Effective mass along ∇x from the ground state's density, in a face-centred cubic lattice with space group F4̄3m

In the infinite continuum, H = −∇² + (∇²√ρ)/√ρ has ground state √ρ, where

ρ = 1 + 0.4 C₁ + 0.25 C₂
C₁ = sin x sin y sin z
C₂ = cos 3x cos y cos z + cyclic

For small k along ∇x the lowest band is φ|k|². Bound φ = m/m*, which is also a mean-field condensate's superfluid fraction at this density. “+ cyclic” adds the two images, under x → y → z → x, of all the terms before it in its sum.

Bounds are rounded outwards (lower ones down, upper ones up). Percentages come from the printed numbers.

For periodic u, the state √ρ exp(iκ(x + u)) has energy κ²J, where J = ⟨ρ|∇(x + u)|²⟩ is a mean over the cell. The best u is exact to order κ², so φ = min J. Subdividing the cell proves 0.24 ≤ ρ ≤ 1.76, so φ ≥ 0.24. By Cauchy–Schwarz, any conserved current also gives a lower bound. A uniform one gives φ ≥ 1/⟨1/ρ⟩ ≥ 0.94, and straight streamlines (Leggett) the mean of each line's harmonic mean, φ ≥ 0.95. At fixed x, ρ averages to 1, so no u(x) improves on φ ≤ 1.

Any u has a residual r = ∇·ρ∇(x + u), and correcting it would lower J by exactly ⟨r (−∇·ρ∇)⁻¹ r⟩. Replacing ρ there by its extremes puts the minimum between J − R/0.24 and J − R/1.76, where R = ⟨r (−∇²)⁻¹ r⟩. These 23 waves are needed, with −∇²f = tf:

wave | t | mean square
f₁ = cos x sin y sin z | 3 | 1/8
f₂ = sin 3x cos y cos z | 11 | 1/8
f₃ = sin x cos 3y cos z + sin x cos y cos 3z | 11 | 1/4
f₄ = sin 2x | 4 | 1/2
f₅ = sin 2x cos 2y + sin 2x cos 2z | 8 | 1/2
f₆ = sin 2y sin 2z | 8 | 1/4
f₇ = cos 2x sin 2y sin 2z | 12 | 1/8
f₈ = sin 2x cos 2y cos 2z | 12 | 1/8
f₉ = sin 4x cos 2y + sin 4x cos 2z | 20 | 1/2
f₁₀ = sin 2x cos 4y + sin 2x cos 4z | 20 | 1/2
f₁₁ = sin 4y sin 2z + sin 2y sin 4z | 20 | 1/2
f₁₂ = cos 4x sin 2y sin 2z | 24 | 1/8
f₁₃ = sin 4x cos 2y cos 2z | 24 | 1/8
f₁₄ = cos 2x sin 4y sin 2z + cos 2x sin 2y sin 4z | 24 | 1/4
f₁₅ = sin 2x cos 4y cos 2z + sin 2x cos 2y cos 4z | 24 | 1/4
f₁₆ = sin 4x cos 4y + sin 4x cos 4z | 32 | 1/2
f₁₇ = sin 6x | 36 | 1/2
f₁₈ = sin 4x cos 4y cos 2z + sin 4x cos 2y cos 4z | 36 | 1/4
f₁₉ = sin 2x cos 4y cos 4z | 36 | 1/8
f₂₀ = sin 6x cos 2y + sin 6x cos 2z | 40 | 1/2
f₂₁ = sin 2x cos 6y + sin 2x cos 6z | 40 | 1/2
f₂₂ = sin 6x cos 2y cos 2z | 44 | 1/8
f₂₃ = sin 2x cos 6y cos 2z + sin 2x cos 2y cos 6z | 44 | 1/4

∇x·∇C₁ = f₁ and ∇x·∇C₂ = −3 f₂ − f₃. So u = 0 has r = 0.4 f₁ − 0.75 f₂ − 0.25 f₃ and R = 0.4²×(1/8)/3 + 0.75²×(1/8)/11 + 0.25²×(1/4)/11 ≈ 0.01448, giving 0.939 ≤ φ ≤ 0.992, which gains nothing from below. Next vary u in f₁, f₂ and f₃.

−∇·(C₁∇f₁) = (1/4) f₄ − (1/2) f₅ + (3/4) f₈
−∇·(C₂∇f₁) = −(1/4) f₇ + (3/4) f₁₁ + f₁₂ + f₁₄
−∇·(C₁∇f₂) = (5/4) f₇ − 2 f₁₂
−∇·(C₂∇f₂) = (1/2) f₅ + (3/2) f₈ + (5/4) f₉ + (5/4) f₁₀ + 3 f₁₃ + (3/2) f₁₅ + 2 f₁₆ + (9/4) f₁₇ + (9/4) f₁₈ + (5/2) f₂₀ + (11/4) f₂₂
−∇·(C₁∇f₃) = −2 f₆ + (5/2) f₇ + (7/4) f₁₁ − 2 f₁₄
−∇·(C₂∇f₃) = (1/2) f₄ + (5/4) f₉ − (5/4) f₁₀ + 3 f₁₃ + (3/2) f₁₅ + 2 f₁₆ + (9/4) f₁₈ + (9/2) f₁₉ + (5/2) f₂₁ + (11/4) f₂₃

With coefficients c₁, c₂ and c₃, J = 1 − 0.1 c₁ + 0.1875 c₂ + 0.125 c₃ + 0.375 c₁² + 1.375 c₂² + 2.75 c₃². Near its minimum, u = 0.13 f₁ − 0.07 f₂ − 0.02 f₃ has J ≈ 0.98555 and
r = 0.01 f₁ + 0.02 f₂ − 0.03 f₃ − 0.0105 f₄ + 0.03475 f₅ − 0.016 f₆ + 0.063125 f₇ − 0.01275 f₈ + 0.028125 f₉ + 0.015625 f₁₀ − 0.010375 f₁₁ − 0.0885 f₁₂ + 0.0675 f₁₃ − 0.0485 f₁₄ + 0.03375 f₁₅ + 0.045 f₁₆ + 0.039375 f₁₇ + 0.050625 f₁₈ + 0.0225 f₁₉ + 0.04375 f₂₀ + 0.0125 f₂₁ + 0.048125 f₂₂ + 0.01375 f₂₃.
Then R ≈ 0.000405 (its largest parts being 19% from f₅, 10% from f₇ and 10% from f₁₂), so 0.9838 ≤ φ ≤ 0.9854. The best u has the symmetry of ∇x·∇ρ, and all such waves up to a cutoff give:

symmetrized waves in u | J ≤ | φ ≥ | φ ≤ | width/(1 − φ) | time
9 with t ≤ 11 | 0.9855 | 0.9842 | 0.9853 | 7.4% | 1 ms
23 with t ≤ 24 | 0.98524 | 0.98474 | 0.98517 | 2.9% | 1 ms
53 with t ≤ 44 | 0.985106 | 0.985062 | 0.985100 | 0.25% | 6 ms
125 with t ≤ 83 | 0.9850934 | 0.9850890 | 0.9850928 | 0.025% | 2 ms
277 with t ≤ 147 | 0.98509190 | 0.98509157 | 0.98509185 | 0.0019% | 14 ms

So 1.01513376 ≤ m*/m ≤ 1.01513406. Second order in ρ − 1 gives 1 − 0.01448, which is provably too high, by about 2.9% of 1 − φ.

Changing the modulation gives:

ρ | second order | certified φ
1 + 0.2 C₁ + 0.125 C₂ | 0.9964 | [0.9963, 0.9964]
1 + 0.25 C₂ | 0.9922 | [0.9919, 0.9920]
1 + 0.4 C₁ | 0.9933 | [0.9932, 0.9933]